Glauber dynamics of the Ising ferromagnet on the centred square lattice

Every site of the centred square lattice (each corner site has 4 axial bonds and 4 diagonal bonds; each centre site has 4 diagonal bonds) has a spin + or −. A configuration's weight has a factor 5/4 per bond with equal spins. At rate 1 each site is redrawn given the rest. Bound the generator's least nonzero decay rate Δ, for all large periodic systems whose sides are multiples of 6 cells.

All bounds and ranges are rounded outwards (lower limits down, upper ones up). The percentage width comes from the printed bounds.

Dobrushin's bound. A one-site difference between two coupled copies heals at rate 1. It spreads to a neighbour no faster than its influence, the total variation by which it changes that neighbour's law. So Δ ≥ 1 − Σ influence. Throughout, outside neighbours are treated as independent, even if shared or adjacent, which only adds cases. A site's law, as one neighbour (the partner) changes, with one row for each value of its odds:
other neighbours | odds +:− without the partner | P(+) if the partner is +, − | influence (decimals rounded up)
corner site, axial bond (largest only):
axial +++, diagonal +++− | 3125:1024 | 15625/19721, 625/881 | 0.0829
axial +++, diagonal ++−− | 125:64 | 625/881, 25/41 | 0.0997
axial +++, diagonal +−−− | 5:4 | 25/41, 1/2 | 9/82
axial +++, diagonal −−−− | 4:5 | 1/2, 16/41 | 9/82
axial ++−, diagonal −−−− | 64:125 | 16/41, 256/881 | 0.0997
corner site, diagonal bond (largest only):
axial ++++, diagonal ++− | 3125:1024 | 15625/19721, 625/881 | 0.0829
axial ++++, diagonal +−− | 125:64 | 625/881, 25/41 | 0.0997
axial ++++, diagonal −−− | 5:4 | 25/41, 1/2 | 9/82
axial +++−, diagonal −−− | 4:5 | 1/2, 16/41 | 9/82
axial ++−−, diagonal −−− | 64:125 | 16/41, 256/881 | 0.0997
centre site, diagonal bond:
diagonal +++ | 125:64 | 625/881, 25/41 | 0.0997
diagonal ++− | 5:4 | 25/41, 1/2 | 9/82
diagonal +−− | 4:5 | 1/2, 16/41 | 9/82
diagonal −−− | 64:125 | 16/41, 256/881 | 0.0997
Here weighting corner and centre sites 8:5 multiplies each term by the neighbour's weight over the site's, and 1 − max(4·9/82 + (5/2)·9/82, (32/5)·9/82) gives Δ ≥ 47/164.

Pairs. Minus the generator is a sum H of projectors hₓ = 1 − (conditional average over site x), which commute unless adjacent, so H² ≥ H + Σ{h,h′} over bonds. Also {h,h′} ≥ −c(th + h′/t) for any t > 0, with c the two sites' maximal correlation given the rest. The largest distinct values:
bond | their odds without each other | joint weights | c²
axial | 5:4, 5:4 | [[25,16], [16,16]] | 144²/(41·32·41·32) = 81/6724
diagonal | 5:4, 5:4 | [[25,16], [16,16]] | 144²/(41·32·41·32) = 81/6724
So the largest c on each bond equals the largest influence, and this gains nothing on Dobrushin.

The coefficient of h may depend on the other sites, which h leaves alone. An exact check shows {h,h′} + ah + a′h′ ≥ 0 with these a, listed by the site's odds without its partner, for partner +, −:
corner site, axial bond: 78125:16384 → 0.073, 0.066; 3125:1024 → 0.119, 0.073; 16384:78125 → 0.066, 0.073; 125:64 → 0.111, 0.095; 1024:3125 → 0.073, 0.119; 5:4 → 0.117, 0.105; 64:125 → 0.095, 0.111; 4:5 → 0.105, 0.117
centre site, diagonal bond: 125:64 → 0.173, 0.163; 5:4 → 0.176, 0.173; 4:5 → 0.173, 0.176; 64:125 → 0.163, 0.173
corner site, diagonal bond: 78125:16384 → 0.101, 0.013; 3125:1024 → 0.067, 0.043; 125:64 → 0.081, 0.051; 5:4 → 0.073, 0.068; 4:5 → 0.068, 0.073; 64:125 → 0.051, 0.081; 1024:3125 → 0.043, 0.067; 16384:78125 → 0.013, 0.101
Over its bonds, a site's a add up, for example, to 4·0.105 + 4·0.068 = 0.692 amid axial ++++, diagonal −−−− (corner); 0.105 + 3·0.105 + 3·0.068 + 0.068 = 0.692 amid axial +++−, diagonal +−−− (corner); 2·0.105 + 2·0.105 + 2·0.068 + 2·0.068 = 0.692 amid axial ++−−, diagonal ++−− (corner); 3·0.105 + 0.105 + 0.068 + 3·0.068 = 0.692 amid axial +−−−, diagonal +++− (corner); 4·0.073 + 4·0.101 = 0.696 amid axial −−−−, diagonal −−−− (corner); 0.163 + 3·0.176 = 0.691 amid diagonal +++− (centre); 2·0.173 + 2·0.173 = 0.692 amid diagonal ++−− (centre); 3·0.176 + 0.163 = 0.691 amid diagonal +−−− (centre). The largest possible sum is 0.696, so Δ ≥ 0.304.

Clusters. A semidefinite program shares the products in H² among the bonds and the connected sets of k sites, so that each set's Σb{h,h′} + Σah is ≥ 0 for every boundary. Then Δ ≥ 1 − Σa, summed over the sets that contain a site.
k | shapes | boundary cases | Δ ≥ (each a constant) | Δ ≥ (each a depends on the neighbours) | unknowns in the latter | seconds
2 | 2 | 68 | 0.289 | 0.311 | 40 | 0.1
3 | 5 | 806 | 0.289 | 0.324 | 231 | 3
Without the positive products of non-neighbours, k = 3 gives 0.323.

Upper bound. Δ ≤ ⟨H²⟩/⟨H⟩ for any test function. Take Σεₓuₓ, with u = 1, −1 on +, − and ε of one sign, of size 3:2 on corner and centre sites. With dₓ = hₓuₓ, the ratio is 1 + 2Σ_bonds Re(ε*ε′)⟨dd′⟩/Σ_sites |ε|²⟨d²⟩. Each average lies between its extremes over all boundary conditions of a surrounding patch:
patch | ⟨d²⟩ corner | ⟨d²⟩ centre | ⟨dd′⟩ axial | ⟨dd′⟩ diagonal | Δ ≤
14 sites (0.1 s) | 0.845 to 0.895 | 0.925 to 0.945 | −0.0912 to −0.0818 | −0.0958 to −0.0891 | 0.390
20 sites (2 s) | 0.863 to 0.89 | 0.933 to 0.941 | −0.0897 to −0.0848 | −0.0949 to −0.0915 | 0.368
Per cell, the last is 1 + (−36·0.0848 − 48·0.0915)/(9·0.89 + 4·0.941). So 0.324 ≤ Δ ≤ 0.368, a width of 12% of the upper bound.